Delsarte–Yudin bounds for 40 pure states on ℂP² with the long-range repulsion −r

N = 40 pure states of a system with 3 levels act as classical particles. Unit vectors x and y have the distance r = √(1 − |⟨x,y⟩|²). The energy E sums −r over all 780 pairs, and E₀ is its minimum.

Bounds are rounded outwards (lower ones down, upper ones up). Gaps come from the printed bounds, and shares of the gap are rounded so that they add up.

With t = |⟨x,y⟩|², a pair has f(t) = −(1 − t)^(1/2). The zonal polynomials of ℂP² are P₁ = (3t − 1)/2, P₂ = (10t² − 8t + 1)/3, P₃ = (35t³ − 45t² + 15t − 1)/4, P₄ = (126t⁴ − 224t³ + 126t² − 24t + 1)/5, P₅ = (462t⁵ − 1050t⁴ + 840t³ − 280t² + 35t − 1)/6, … By the addition theorem, each structure factor S_k = 1 + (1/20) Σ_pairs P_k(t) is a sum of squares. For h = Σ c_k P_k,
E = 800 c₀ − 20 h(1) + Σ_pairs (f − h) + 20 Σ_(k≥1) c_k S_k,
so E₀ ≥ 800 c₀ − 20 h(1) if h ≤ f and c₁, c₂, … ≥ 0.

Where should h touch f? The uniform moments are ⟨t^j⟩ = 1/3, 1/6, 1/10, 1/15, 1/21, … If S₁ to S_m vanished, a particle's 39 partners would have Σ t^j = 40⟨t^j⟩ − 1 = 37/3, 17/3, 3, 5/3, 19/21, … up to j = m. Rule m, the Gauss or Radau quadrature for these sums, puts w partners at each root t of a polynomial. As f's derivatives are nonnegative, its Hermite interpolant there is an h ≤ f. Each has c_k ≥ 0, and proves E₀ ≥ 20 Σ w f. The last column is the rule's own 1 + Σ w P_(m+1)(t), which no real configuration can make negative. All entries are calculated from the unrounded t and w.
m | polynomial | t (w) | f(t) | lower bound | S_(m+1)
1 | 117t − 37 | 0.316 (39) | −0.8269 | −644.99 | −5.9
2 | t(37t − 17) | 0 (12.16), 17/37 (26.84) | −1.000, −0.7352 | −637.85 | −3.5
3 | 155t² − 106t + 11 | 0.128 (21.84), 0.556 (17.16) | −0.9340, −0.6661 | −636.5832 | −0.43
4 | t(11t² − 8t + 1) | 0 (2.67), 0.160 (20.33), 0.567 (16.01) | −1.000, −0.9163, −0.6581 | −636.5331 | 2.7
At m = 5, 7t³ + 9t² − 9t + 1 has a root outside (0, 1). Rule 4 has S₆ = 1.8, S₇ = −0.97, S₈ = 1.7, S₉ = 1.0, S₁₀ = 1.4.

For an explicit h of degree 4, round the nodes to 0, 0.15, 0.15, 0.55, 0.55 (doubled where h is tangent). Calculated unrounded and shown to 7 decimals, f's divided differences are
order 0: −1, −0.9219544, −0.9219544, −0.6708204, −0.6708204
order 1: 0.5203037, 0.5423261, 0.6278351, 0.745356
order 2: 0.1468163, 0.2137725, 0.2938022
order 3: 0.1217384, 0.2000742
order 4: 0.1424287
h = −1 + 0.5203037t + 0.1468163t(t − 0.15) + 0.1217384t(t − 0.15)² + 0.1424287t(t − 0.15)²(t − 0.55)
= −1 + 0.4992578t + 0.1370002t² + 0.000674t³ + 0.1424287t⁴
= −0.8011847 + 0.4495818 P₁ + 0.0962968 P₂ + 0.0290149 P₃ + 0.0056519 P₄.
Here f − h = t(t − 0.15)²(t − 0.55)² f⁽⁵⁾(ξ)/120 ≥ 0, h(1) = −0.2206393 and E₀ ≥ −636.535.

Rule 4 violates S₇ ≥ 0. Linear programs go further, with h ≤ f proved in interval arithmetic.
degree | k > 4 held at S_k ≈ 0 | nearest shells t (w) with w ≥ 0.01, uncertified | lower bound | next S_k ≤ −0.002 (k ≤ 18) | seconds
7 | 7 | 0.066 (8.69), 0.195 (14.67), 0.569 (15.65) | −636.5286 | – | 0.06

The best of 1000 numerical descents has, numerically, 40 inequivalent sites, with t from 0.006 to 0.674. Its verified energy gives −636.5286 ≤ E₀ ≤ −636.4833. Random positions average −624.00, so the correlation energy (the amount that the upper bound saves) is 12.48. Relative to the correlation energy, the gap is 68% at degree 1, 11% at 2, 0.80% at 3, 0.40% at 4 and 0.36% at 7.

Of the remaining gap of 0.0453, Σ (f − h) supplies 34.5% (all shares are uncertified, and from unrounded values). Here the trial's pairs are assigned to the relaxed optimum's nearest shell in t:
r | partners, relaxed | partners, trial | share of gap
0.656 | 15.6 | 16.25 | 30.9%
0.897 | 14.7 | 12.25 | 2.9%
0.967 | 8.69 | 10.5 | 0.7%
The S_k supply 65.5%. Forbidding P_k at degree 7 adds the last column to the relative gap. A 0 means zero within the solvers' tolerance.
k | c_k | relaxed S_k | trial S_k | share of gap | loss
1 | 0.450 | 0 | 6.0×10⁻⁷ | under 0.1% | 887%
2 | 0.0975 | 0 | 0.00050 | 2.1% | 57%
3 | 0.0303 | 0 | 0.0064 | 8.7% | 10%
4 | 0.00632 | 0 | 0.17 | 48.5% | 0.33%
5 | 0 | 2.8 | 2.7 | 0% | 0
6 | 0 | 1.2 | 0.86 | 0% | 0
7 | 0.000333 | 0 | 0.42 | 6.2% | 0.036%

No slack term can exceed the gap, so a ground state has every r ≥ 0.25 (by interval bounds on the last f − h; the trial's least is 0.571) and S₁ ≤ 0.0453/(20c₁) ≤ 0.0051.